Stark shift of 1,1-difluorocyclopropane at 15 kV/cm

Treat 1,1-difluorocyclopropane (SMILES FC1(F)CC1) as a rigid rotor with principal axes a, b and c, ignoring nuclear spin. Its calculated dipole (B3LYP/def2-SVPD) is 2.36 D along the a axis. With no angular momentum about the field, a state is a function of the field's direction n = (x, y, z) in the frame (a, b, c). In GHz, with its rounded rotational constants, a coupling of 0.5034 per D·kV/cm and L = −i n×∇ on the unit sphere,

H = 7.17 L_x² + 5.55 L_y² + 4.22 L_z² − 17.8x.

Bound its lowest eigenvalue E, and how well 15 kV/cm orients the dipole. All claims are about this model, not about experiment.

Bounds, including derived ones and any figure marked "at least", are rounded outwards (lower ones down, upper ones up). Gaps and percentages come from the printed bounds.

The field term alone gives E ≥ −17.8. To use the kinetic energy, take Barta's bound E ≥ min Hψ/ψ with ψ = exp(k·n). The linear part of this local energy is (9.77k_x − 17.8)x, when k_y = k_z = 0, and the rest is −7.17(n×k)_x² − 5.55(n×k)_y² − 4.22(n×k)_z². Cancelling the linear part, with k ≈ (1.82, 0, 0), proves E ≥ −18.5, worse than before. The better choice k = (1, 0, 0) has

Hψ/ψ ≈ −8.03x − 4.22y² − 5.55z².

Add 5.56(x² + y² + z² − 1), which is zero, and complete the squares:

5.56(x − 0.7221)² + 1.34y² + 0.01z² − 8.459.

Done in exact fractions, this gives E ≥ −8.46.

From above, k = (1.27, 0, 0) has |⟨n⟩| = coth 2|k| − 1/(2|k|) = 0.618817, with |k| = 1.27000, and energy (0.618817/1.27000)(4.885·1.27² − 17.8·1.27). Hence E ≤ −7.175.

For a convergent ladder, keep the spherical harmonics up to J, and within the rest replace the field term by its minimum, −17.8. That lowers H and leaves only shell J + 1 coupled; higher shells lie above 4.22(J + 2)(J + 3) − 17.8. At J = 0 the coupled levels solve E = −17.8²/[3(−8.03 − E)], the rest of shell 1 lies at −6.41 and −5.08, and the bound is the least of all these.

J | lower | Ritz (upper) | gap/|E| | time
0 | −16 | 0 | 221% | 4 ms
1 | −8.0 | −6.4 | 22% | 6 ms
2 | −7.244 | −7.206 | 0.53% | 5 ms
3 | −7.23361 | −7.23319 | 0.0058% | 5 ms
4 | −7.2335391 | −7.2335370 | 2.9×10⁻⁵% | 8 ms
5 | −7.2335389 | −7.2335388 | 1.4×10⁻⁶% | 10 ms

So the exponentials miss E by 17% from below and 0.81% from above, and the ladder passes them at J = 1 and J = 2. Second-order perturbation theory, −(17.8²/9.77)/3 = −10.81, is too low by at least 3.5. Harmonic libration about the field, with quanta 12.26 and 14.06, gives half their sum less 17.8, or −4.64, too high by at least 2.5.

E is concave in the field, and its slope against the relative field is −17.8⟨cos⟩, for the angle between dipole and field. At 14.85 and 15.15 kV/cm it is at least −7.12304 and −7.3444, against at most −7.23353 midway. So (−7.12304 + 7.23353)/0.01 ≤ 17.8⟨cos⟩ ≤ (−7.23353 + 7.3444)/0.01, and for 1,1-difluorocyclopropane ⟨cos⟩ lies in [0.6207, 0.6229]. The next eigenvalue of this H, 9.77 above E without a field, lies in [8.202468, 8.202469] by the last row's matrices, which is 15.4360 to 15.4361 above it.

Gaps and ratios use the printed bounds unless stated. Intermediate decimals and uncertified values are each rounded from full precision. The comparisons with E use the table's best bounds, which are tighter than the worked exponentials'.